Lehmann's bounds on three ¹Σ⁺ levels of two electrons on charges 5/2 and 1/2 at R = 0.8 bohr

Two electrons move in the continuum around fixed point charges: X(1) and X(2) are a distance R apart, where R = 0.8. In atomic units Ĥ = h₁ + h₂ + 1/r₁₂, with h = −∇²/2 − (5/2)/r_X(1) − (1/2)/r_X(2). Energies omit the Coulomb energy among the centres, (5/4)/0.8 = 1.5625. The point group is C∞v, of whose rotations about the z axis only multiples of 45° are used to sort the states. In the sector ¹Σ⁺ (totally symmetric), the levels are E₀ ≤ E₁ ≤ …, with each multiplet counted once. Enclose the lowest few together.

Energy bounds are rounded outwards (lower ones and ρ down, upper ones up), and certified gaps are rounded up. Heights above E₀ and their percentages come from the printed bounds.

The states of h below −0.24 are counted by the eigenvalues above 1 of its Birman–Schwinger kernel. Expanding that in 1300 Sturmians, with a bound on the rest, shows that eigenvalue number 31 is at most 0.878, so there are only 30: 10×σ + 6×π + 3×δ + φ. Gaussian orbitals |i⟩ approximate those, and 5×σ + 3×π + δ more allow for correlation. Bounds on their residuals prove h ≥ Σ eᵢ|i⟩⟨i| − 0.24(1 − P), where P projects on all 43. These are the main ones used below, with their radius about the centre of charge, their mean inverse distance from each kind of centre (which shows where they sit) and their e:

orbital | √⟨r²⟩ | ⟨1/r_X(1)⟩ | ⟨1/r_X(2)⟩ | e
1σ | 0.678 | 2.53 | 1.26 | −3.735
2σ | 1.75 | 0.80 | 0.97 | −1.206
3σ | 2.35 | 0.68 | 0.50 | −1.018
4σ | 4.3 | 0.35 | 0.39 | −0.522
5σ | 3.7 | 0.34 | 0.35 | −0.506
6σ | 5.1 | 0.31 | 0.25 | −0.467
7σ | 7.9 | 0.19 | 0.21 | −0.290

Without repulsion a configuration has its bare energy, the sum of its e. A state with an electron outside P is only known to lie above −3.735 − 0.24 = −3.975, a ceiling on every bound from these orbitals. Bazley's projection restores part of the repulsion: by Cauchy–Schwarz, 1/r₁₂ is at least the operator that is (Q r₁₂ Q)⁻¹ on a set Q of configurations and 0 elsewhere, so that replacement lowers every level.

Alone in Q, a configuration is lifted by 1/⟨r₁₂⟩, which is less than its true ⟨1/r₁₂⟩, while the others stay at their bare energies. The lowest few are:

sector | configuration | bare | ⟨r₁₂⟩ | bare + 1/⟨r₁₂⟩ | ⟨1/r₁₂⟩
¹Σ⁺ | (1σ)² | −3.735 − 3.735 = −7.470 | 0.8530 | −6.30 | 1.59
¹Σ⁺ | 1σ 2σ | −3.735 − 1.206 = −4.941 | 1.661 | −4.34 | 0.827
¹Σ⁺ | 1σ 3σ | −3.735 − 1.018 = −4.753 | 2.217 | −4.30 | 0.637
¹Σ⁺ | 1σ 4σ | −3.735 − 0.522 = −4.257 | 4.088 | −4.01 | 0.347
¹Σ⁺ | 1σ 5σ | −3.735 − 0.506 = −4.241 | 3.526 | −3.96 | 0.341
¹Σ⁺ | 1σ 6σ | −3.735 − 0.467 = −4.202 | 4.784 | −3.99 | 0.297
¹Σ⁺ | 1σ 7σ | −3.735 − 0.290 = −4.025 | 7.510 | −3.89 | 0.192

That projection supplies a ρ ≤ Eₙ. Take the lowest n Ritz functions ψ of K correlated Gaussians, with upper bounds λ and residuals r = (Ĥ − λ)ψ. If their matrix of (Ĥ − x)(Ĥ − ρ) has k negative eigenvalues, then at least k levels lie between x and ρ, so Eₙ₋ₖ > x. That is Lehmann's bound. Even with half its kinetic energy, h is certified to stay above −7. So with T the electrons' kinetic energy and any s > 0, Ĥ + c ≥ (T + s)/2 for c = 14 + s/2. Dividing the product by Ĥ + c gives a weighted bound, in which (ρ + c)μ takes the place of ‖r‖² when x is near λ, for a certified μ ≥ 2⟨r|(T + s)⁻¹|r⟩. For comparison, "one by one" estimates the gap from applying that to single functions from the top down, each taking as its ρ the better of the result for the level above and Bazley's bound on it.

¹Σ⁺ has 15·16/2 (σ⊗σ) + 9·10/2 (π⊗π) + 4·5/2 (δ⊗δ) + 1·2/2 (φ⊗φ) = 176 configurations. With Q made from the lowest orbitals:

orbitals | size of Q | E₀ ≥ | E₁ ≥ | E₂ ≥ | E₃ ≥
1 | 1 | −6.298 | −4.941 | −4.753 | −4.257
2 | 3 | −6.288 | −4.753 | −4.330 | −4.257
4 | 4 | −6.284 | −4.753 | −4.330 | −4.257
5 | 7 | −6.261 | −4.336 | −4.268 | −4.257
7 | 16 | −6.258 | −4.329 | −4.267 | −4.202
13 | 22 | −6.256 | −4.328 | −4.267 | −4.202
17 | 52 | −6.250 | −4.325 | −4.261 | −4.003
30 | 83 | −6.247 | −4.324 | −4.259 | −3.987
36 | 121 | −6.211 | −4.307 | −4.246 | −3.980
43 | 176 | −6.087 | −4.281 | −4.226 | ceiling

Take n = 3, ρ = −3.975, s = 5 and c = 16.5. In brackets is each Ritz value's gap to its weighted lower bound, with both rounded outwards:

K | λ₀ | λ₁ | λ₂ | seconds
12 | −5.982 (1.353) | −4.213 (2.997) | −4.174 (2.208) | 0.2
24 | −6.013 (0.104) | −4.252 (1.231) | −4.208 (0.613) | 0.4
48 | −6.019 (0.014) | −4.266 (0.173) | −4.215 (0.110) | 1
96 | −6.0202 (0.0014) | −4.267 (0.013) | −4.2163 (0.0122) | 2.7
192 | −6.02032 (0.00011) | −4.2678 (0.0015) | −4.2164 (0.0013) | 10
384 | −6.0203315 (0.0000094) | −4.26784 (0.00022) | −4.21641 (0.00016) | 43

At K = 384, the certified gaps compare with the estimates from the matrix's diagonal alone:

level | ‖r‖²/(ρ − λ) | unweighted gap | μ(ρ + c)/(ρ − λ) | weighted gap | one by one
E₀ | 0.200/2.0453315 ≈ 0.098 | 0.099 | 1.51×10⁻⁶·12.525/2.0453315 ≈ 9.2×10⁻⁶ | 0.0000094 | 1.1×10⁻⁵
E₁ | 0.218/0.29284 ≈ 0.74 | 0.83 | 4.85×10⁻⁶·12.525/0.29284 ≈ 0.00021 | 0.00022 | 0.0012
E₂ | 0.211/0.24141 ≈ 0.87 | 0.80 | 3.06×10⁻⁶·12.525/0.24141 ≈ 0.00016 | 0.00016 | 0.00016

level | leading configurations (uncertified) | best enclosure | height above E₀
E₀ | (1σ)² 96% | [−6.0203409, −6.0203315] | —
E₁ | 1σ 2σ 73%, 1σ 4σ 17% | [−4.26806, −4.26784] | [1.7522715, 1.7525009] (±0.0065%)
E₂ | 1σ 3σ 74%, 1σ 6σ 16% | [−4.21657, −4.21641] | [1.8037615, 1.8039309] (±0.0047%)